Casimir bounds for Fe₅Cr₄ as a polyhedron of 6 triangles, 2 quadrilaterals and 1 hexagon

Sites 1, 2, 5, 6 are Cr³⁺ (s = 3/2); sites 3, 4, 7, 8, 9 are Fe³⁺ (s = 5/2). H = Σ J Sᵢ·Sⱼ over 16 bonds (model values, cm⁻¹):
J = 60 on 3–4, 7–8
J = 30 on 1–7, 2–3, 4–5, 6–8
J = 20 on 1–2, 3–9, 4–9, 5–6, 7–9, 8–9
J = 10 on 1–9, 2–4, 5–9, 6–7
Bound E₀, the lowest of its 1,990,656 energies, by splitting H into solvable pieces.

Bounds are rounded outwards (lower ones down, upper ones up). Gaps, the slack and its shares come from the printed numbers.

If H is a sum of pieces, E₀ is at least the sum of their lowest eigenvalues. S(A) sums the spins on the sites A, so S(A)² = Σ s(s+1) + 2Σ Sᵢ·Sⱼ. Two such spins of sizes a and b, coupled to c (written a ⊗ b → c), have S(A)·S(B) = [c(c+1) − a(a+1) − b(b+1)]/2. Images are under (1 5)(2 6)(3 8)(4 7).

Minimizing each bond, E₀ ≥ −2×20×(3/2)×(3/2 + 1) − 4×30×(3/2)×(5/2 + 1) − 4×10×(3/2)×(5/2 + 1) − 2×60×(5/2)×(5/2 + 1) − 4×20×(5/2)×(5/2 + 1) = −2740. That would need S₉·S(1,3,4,5,7,8) = −2×5.25 − 4×8.75 = −45.5, below its minimum −35.

A star is a site with some of its neighbours. A linear program shares the couplings among stars:
  10 S₄·S(2,3,5,9) ≥ −10×(5/2)×(8 + 1) = −225; likewise S₇·S(1,6,8,9)
  10 S₁·S(2,7,9) ≥ −10×(3/2)×(13/2 + 1) = −112.5; likewise S₅·S(4,6,9)
  10 S₄·S(3,5,9) ≥ −10×(5/2)×(13/2 + 1) = −187.5; likewise S₇·S(1,8,9)
  10 S₂·S(1,3) ≥ −10×(3/2)×(4 + 1) = −75; likewise S₆·S(5,8)
  20 S₃·S(2,4) ≥ −20×(5/2)×(4 + 1) = −250; likewise S₈·S(6,7)
  20 S₃·S(4,9) ≥ −20×(5/2)×(5 + 1) = −300; likewise S₈·S(7,9)
Pairs in several pieces get their full J: 2×10 = 20 on 1–2, 4–9; 3×10 = 30 on 1–7; 20 + 10 = 30 on 2–3; 2×20 + 2×10 = 60 on 3–4 (and pairs equivalent by symmetry). So E₀ ≥ −2×225 − 2×112.5 − 2×187.5 − 2×75 − 2×250 − 2×300 = −2300. No weights do better: ⟨Sᵢ·Sⱼ⟩ = −3.75 on 1–2, 1–7, 1–9, 2–3, 2–4, 4–5, 5–6, 5–9, 6–7, 6–8; −8.75 on 3–4, 7–8; −6.25 on 3–9, 4–9, 7–9, 8–9 obeys all such inequalities at this energy. But it makes S(3,4,9)² = 26.25 + 2×(−8.75 − 2×6.25) = −16.25, below its minimum 0.75.

Adding triangles:
  10 S₁·S(2,7,9) ≥ −10×(3/2)×(13/2 + 1) = −112.5; likewise S₅·S(4,6,9)
  10 S₁·S(2,7) ≥ −10×(3/2)×(4 + 1) = −75; likewise S₅·S(4,6)
  5 S(2,3,4)² ≥ 5×(1/2)×(3/2) = 3.75; likewise S(6,7,8)²
  20 S₃·S(2,4) ≥ −20×(5/2)×(4 + 1) = −250; likewise S₈·S(6,7)
  10 S(3,4,9)² ≥ 10×(1/2)×(3/2) = 7.5; likewise S(7,8,9)²
  10 S₄·S(3,5) ≥ −10×(5/2)×(4 + 1) = −125; likewise S₇·S(1,8)
Pairs in several pieces get their full J: 2×10 = 20 on 1–2; 3×10 = 30 on 1–7; 20 + 10 = 30 on 2–3; 2×20 + 2×10 = 60 on 3–4 (and pairs equivalent by symmetry). Subtract the squares' s(s+1) terms, 10×3.75 + 80×8.75 = 737.5. So E₀ ≥ −2×112.5 − 2×75 + 2×3.75 − 2×250 + 2×7.5 − 2×125 − 737.5 = −1840. Bicliques such as S(2,9)·S(1,3,4) gain nothing.

S(A)², S(B)² and S(A)·S(B) commute, so mixed pieces are solvable too, bonded or not:
  20 S(1,9)·S(7,8) + 5 S(1,9)² + 20 S(7,8)² is least at 2 ⊗ 1 → 1: 20×(−3) + 5×6 + 20×2 = 10 [2 images]
  10 S₁·S(2,7) ≥ −10×(3/2)×(4 + 1) = −75; likewise S₅·S(4,6)
  10 S₂·S(1,3) ≥ −10×(3/2)×(4 + 1) = −75; likewise S₆·S(5,8)
  20 S₃·S(2,4) + 5 S(2,4)² is least at 5/2 ⊗ 4 → 3/2: 20×(−12.5) + 5×20 = −150 [2 images]
  −20 S₁·S₈ ≥ −20×(3/2)×(5/2) = −75; likewise S₃·S₅
Pairs in several pieces get their full J: 2×10 = 20 on 1–2; 20 + 10 = 30 on 1–7, 2–3; 20 − 20 = 0 on 1–8; 40 + 20 = 60 on 3–4 (and pairs equivalent by symmetry). Subtract the squares' s(s+1) terms, 20×3.75 + 100×8.75 = 950. So E₀ ≥ 2×10 − 2×75 − 2×75 − 2×150 − 2×75 − 950 = −1680.

Any state's mean energy bounds E₀ from above. A collinear state with 2, 4, 6, 7, 9 down frustrates 2–4, 4–9, 6–7, 7–9 and gives −2×375 − 2×125 − 4×112.5 − 2×45 − 2×37.5 + 2×37.5 + 2×125 = −1290. In a coupled state Sᵢ acts as gᵢS(A) (projection theorem), with g = 1 at first. Joining A to B adds the energy K times the product S(A)·S(B), where K = Σ J gᵢgⱼ over the bonds between them:
  Align S(1,8) to 4: g = 3/8 for s = 3/2 and 5/8 for s = 5/2.
  Align S(2,6,9) to 11/2: g = 3/11 for s = 3/2 and 5/11 for s = 5/2.
  Align S(3,5) to 4: g = 3/8 for s = 3/2 and 5/8 for s = 5/2.
  S(1,8) with S₇, 4 ⊗ 5/2 → 3/2: product (3.75 − 20 − 8.75)/2 = −12.5, K = 30×(3/8) + 60×(5/8) = 48.75, energy −609.375; g scales by (20 − 12.5)/3.75 = 2 and −1.
  S(3,5) with S₄, 4 ⊗ 5/2 → 3/2: product (3.75 − 20 − 8.75)/2 = −12.5, K = 60×(5/8) + 30×(3/8) = 48.75, energy −609.375; g scales by (20 − 12.5)/3.75 = 2 and −1.
  S(1,7,8) with S(3,4,5), 3/2 ⊗ 3/2 → 3: product (12 − 3.75 − 3.75)/2 = 2.25, K = 0, energy 0; g scales by 1/2 and 1/2.
  S(1,3,4,5,7,8) with S(2,6,9), 3 ⊗ 11/2 → 5/2: product (8.75 − 12 − 35.75)/2 = −19.5, K = 2×20×(3/11)×(3/8) + 2×10×(3/8)×(5/11) + 2×30×(3/11)×(5/8) + 2×20×(5/11)×(5/8) + 2×10×(−1/2)×(3/11) + 2×20×(−1/2)×(5/11) = 190/11, energy −3705/11.
So E₀ ≤ −2×609.375 − 3705/11 = −68445/44, with S = 5/2.

method | certified E₀ | relative gap to −1578.4
16 bonds | ≥ −2740.0 | 74%
+ 103 stars | ≥ −2300.0 | 46%
+ 6 triangles | ≥ −1840.0 | 17%
+ 10 bicliques | ≥ −1840.0 | 17%
10 pieces as above | ≥ −1680.0 | 6.4%
best mixed pieces found (0.5 s) | ≥ −1650.1 | 4.5%
SDP, ⟨O†O⟩ ≥ 0 for O linear in the spins (20 moments, <0.1 s) | ≥ −1888.4 | 20%
SDP, O quadratic (366 moments, 0.2 s) | ≥ −1587.2 | 0.56%
collinear | ≤ −1290.0 | 18%
coupled | ≤ −1555.5 | 1.5%
matrix-product state (80 multiplets kept, S = 5/2, 1 s) | ≤ −1578.4 | 0

Uncertified ⟨Sᵢ·Sⱼ⟩, averaged over images, in the matrix-product state (coupled state in brackets): −2.45 (−1.99) on 1–2, −4.47 (−4.69) on 1–7, −3.46 (−3.32) on 1–9, −3.89 (−3.32) on 2–3, 3.19 (2.66) on 2–4, −7.89 (−7.81) on 3–4, −5.51 (−5.54) on 3–9, 4.84 (4.43) on 4–9. The last split's slack, −1578.4 + 1680 = 101.6, divides among its pieces by how far their means in that state (from unrounded correlations) exceed their minima:
piece | mean | minimum | share with images
20 S(1,9)·S(7,8) + 5 S(1,9)² + 20 S(7,8)² | 32 | 10 | 43%
10 S₂·S(1,3) | −63.5 | −75 | 23%
20 S₃·S(2,4) + 5 S(2,4)² | −141.3 | −150 | 17%
10 S₁·S(2,7) | −69.2 | −75 | 11%
−20 S₁·S₈ | −72.3 | −75 | 5%
Rounding makes the shares total 99%.